Two-sided bounds for a Dirac particle in the Gaussian well

In the continuum in three dimensions (ħ = c = 1, unit mass), the radial Dirac equations are G′ + κG/r = (1 + E − V)F and F′ − κF/r = (1 − E + V)G, with V = −0.3e^(−0.005r²). Bound the lowest level above −1 for κ = −1 (1s1/2), κ = −2 (2p3/2) and κ = 1 (2p1/2). Errors are relative to the binding energy 1 − E.

Bounds are rounded outwards (lower ones down, upper ones up). Errors come from the printed numbers.

Eliminating F shows that Q = ∫[(G′ + κG/r)²/(1 + E − V) + (1 − E + V)G²] dr vanishes on an eigenfunction. Its denominator is positive for E > −1, as V ≤ 0. Completing the square with any guess y(r) for −F/G gives Q ≥ ∫(1 + y²)(L − E)G² dr, where L = V + (1 − y² + y′ − 2κy/r)/(1 + y²). So E ≥ inf L. Since Q falls as E rises, any G with Q < 0 at a trial energy under 1 puts a level below it (Talman's minimax). Averages are taken in G². From a simple start, and with coefficients from convex optimization, each step adds the term that does best and can be rounded and proved in interval arithmetic, with near ties going to the shorter formula. A few of the others, picked by rank, are compared with it, using unrounded and uncertified optima. The tables give L at a few radii, the lower bound's error, and the time to round and prove it. Errors are measured from the middle of a validated node count's interval.

Take κ = −1 (1s1/2).
1. With y = 0.1, L = V + (0.99 + 0.2/r)/1.01 ≥ 0.752, tightest at r ≈ 4.2.
2. Adding r/(400 + r²) removes 92% of the error. That gain would be 90% as large with r/√(100 + r²) and 35% with 1/(2 + r). The constant drops out. With y = 10.5r/(400 + r²), y′ + 2y/r = 10.5(1200 + r²)/(400 + r²)² and L ≥ 0.7752, tightest at r ≈ 5.4.
3. Adding r/(100 + r²) removes 76% of the error. That gain would be 96% as large with r/√(100 + r²) and 2.4% with r/(0.2 + r). With y = 12.8r/(400 + r²) − 0.644r/(100 + r²), y′ + 2y/r = 12.8(1200 + r²)/(400 + r²)² − 0.644(300 + r²)/(100 + r²)² and L ≥ 0.77666, tightest at r ≈ 0 and 6.5.
4. Adding r/√(25 + r²) removes 66% of the error. That gain would be 95% as large with r/(20 + r) and 50% with 1/(20 + r). With y = 13.7r/(400 + r²) − 1.4r/(100 + r²) + 0.02836r/√(25 + r²), y′ + 2y/r = 13.7(1200 + r²)/(400 + r²)² − 1.4(300 + r²)/(100 + r²)² + 0.02836(75 + 2r²)/(25 + r²)^(3/2) and L ≥ 0.77697, tightest at r ≈ 3.6 and 7.8.
A node count gives 0.77713263 < E < 0.77713264.
step | L(1) | L(2.8) | L(4.9) | L(7.4) | L(10) | error | time
1 | 0.880 | 0.762 | 0.755 | 0.779 | 0.818 | 11% | 10 ms
2 | 0.7785 | 0.7770 | 0.7754 | 0.7770 | 0.7859 | 0.87% | 50 ms
3 | 0.77674 | 0.77698 | 0.77687 | 0.77681 | 0.77990 | 0.21% | 0.1 s
4 | 0.77759 | 0.77704 | 0.77704 | 0.77699 | 0.77776 | 0.073% | 0.2 s
G = r e^(−0.28r) has ⟨V⟩ ≈ −0.253288 and ⟨0.28²/(1.7852 − V)⟩ ≈ 0.038479, whose sum is below −0.2148, so E ≤ 0.7852 (3.6%). G = r e^(−0.814√(r² + 225)) has ⟨V⟩ ≈ −0.259548360 and ⟨(0.814r/√(225 + r²))²/(1.777135 − V)⟩ ≈ 0.036682461, whose sum is below −0.222865, so E ≤ 0.777135 (0.0011%). The Schrödinger equation gives about 0.777376, rest mass included, which these bounds exclude even without the node count.

Take κ = −2 (2p3/2).
1. With y = 0.16, L = V + (0.9744 + 0.64/r)/1.0256 ≥ 0.803, tightest at r ≈ 6.3.
2. Adding r/(400 + r²) removes 87% of the error. That gain would be 87% as large with e^(−0.1r). The constant drops out. With y = 10.4r/(400 + r²), y′ + 4y/r = 10.4(2000 + 3r²)/(400 + r²)² and L ≥ 0.8218, tightest at r ≈ 7.0.
3. Adding r/(100 + r²) removes 69% of the error. That gain would be 91% as large with r/√(100 + r²). With y = 12.6r/(400 + r²) − 0.675r/(100 + r²), y′ + 4y/r = 12.6(2000 + 3r²)/(400 + r²)² − 0.675(500 + 3r²)/(100 + r²)² and L ≥ 0.82371, tightest at r ≈ 0 and 7.9.
A node count gives 0.82455009 < E < 0.82455010.
step | L(2) | L(4.5) | L(6.8) | L(9.4) | L(10) | error | time
1 | 0.968 | 0.818 | 0.804 | 0.824 | 0.831 | 12% | 10 ms
2 | 0.8285 | 0.8243 | 0.8219 | 0.8250 | 0.8268 | 1.6% | 50 ms
3 | 0.82414 | 0.82453 | 0.82390 | 0.82427 | 0.82487 | 0.48% | 0.1 s
G = r² e^(−0.35r) has ⟨V⟩ ≈ −0.228356 and ⟨0.35²/(1.8312 − V)⟩ ≈ 0.059515, whose sum is below −0.1688, so E ≤ 0.8312 (3.8%). G = r² e^(−0.807√(r² + 225)) has ⟨V⟩ ≈ −0.233039597 and ⟨(0.807r/√(225 + r²))²/(1.824552 − V)⟩ ≈ 0.057590718, whose sum is below −0.175448, so E ≤ 0.824552 (0.0011%).

Take κ = 1 (2p1/2).
1. With y = −1.42/r + 0.15, y′ − 2y/r = 4.26/r² − 0.3/r and L ≥ 0.802, tightest at r ≈ 6.3.
2. Adding r/(400 + r²) removes 94% of the error. That gain would be 98% as large with r e^(−0.05r). With y = −1.3/r − 0.053 + 12.57r/(400 + r²), y′ − 2y/r = 3.9/r² + 0.106/r − 12.57(400 + 3r²)/(400 + r²)² and L ≥ 0.8217, tightest at r ≈ 3.5 and 8.2.
3. Adding r/(100 + r²) removes 68% of the error. That gain would be 96% as large with r e^(−0.5r). With y = −1.413/r + 0.008 + 13.2r/(400 + r²) − 1.156r/(100 + r²), y′ − 2y/r = 4.239/r² − 0.016/r − 13.2(400 + 3r²)/(400 + r²)² + 1.156(100 + 3r²)/(100 + r²)² and L ≥ 0.82255, tightest at r ≈ 4.3 and 8.8.
A node count gives 0.82294920 < E < 0.82294921.
step | L(2) | L(4.4) | L(6.7) | L(9.3) | L(10) | error | time
1 | 0.925 | 0.817 | 0.803 | 0.822 | 0.831 | 12% | 60 ms
2 | 0.8301 | 0.8222 | 0.8222 | 0.8222 | 0.8231 | 0.71% | 0.1 s
3 | 0.82580 | 0.82257 | 0.82279 | 0.82259 | 0.82278 | 0.23% | 0.3 s
G = r² e^(−0.35r) has ⟨V⟩ ≈ −0.228356 and ⟨(3/r − 0.35)²/(1.8297 − V)⟩ ≈ 0.057957, whose sum is below −0.1703, so E ≤ 0.8297 (3.8%). G = r² e^(−0.809√(r² + 225)) has ⟨V⟩ ≈ −0.233195213 and ⟨(3/r − 0.809r/√(225 + r²))²/(1.822951 − V)⟩ ≈ 0.056145506, whose sum is below −0.177049, so E ≤ 0.822951 (0.0010%).

Without the node counts, the best bounds above put E(−2) − E(−1) between 0.0465 and 0.0476, and E(1) − E(−2) between −0.0021 and −0.0007, which fixes the sign of this spin–orbit splitting.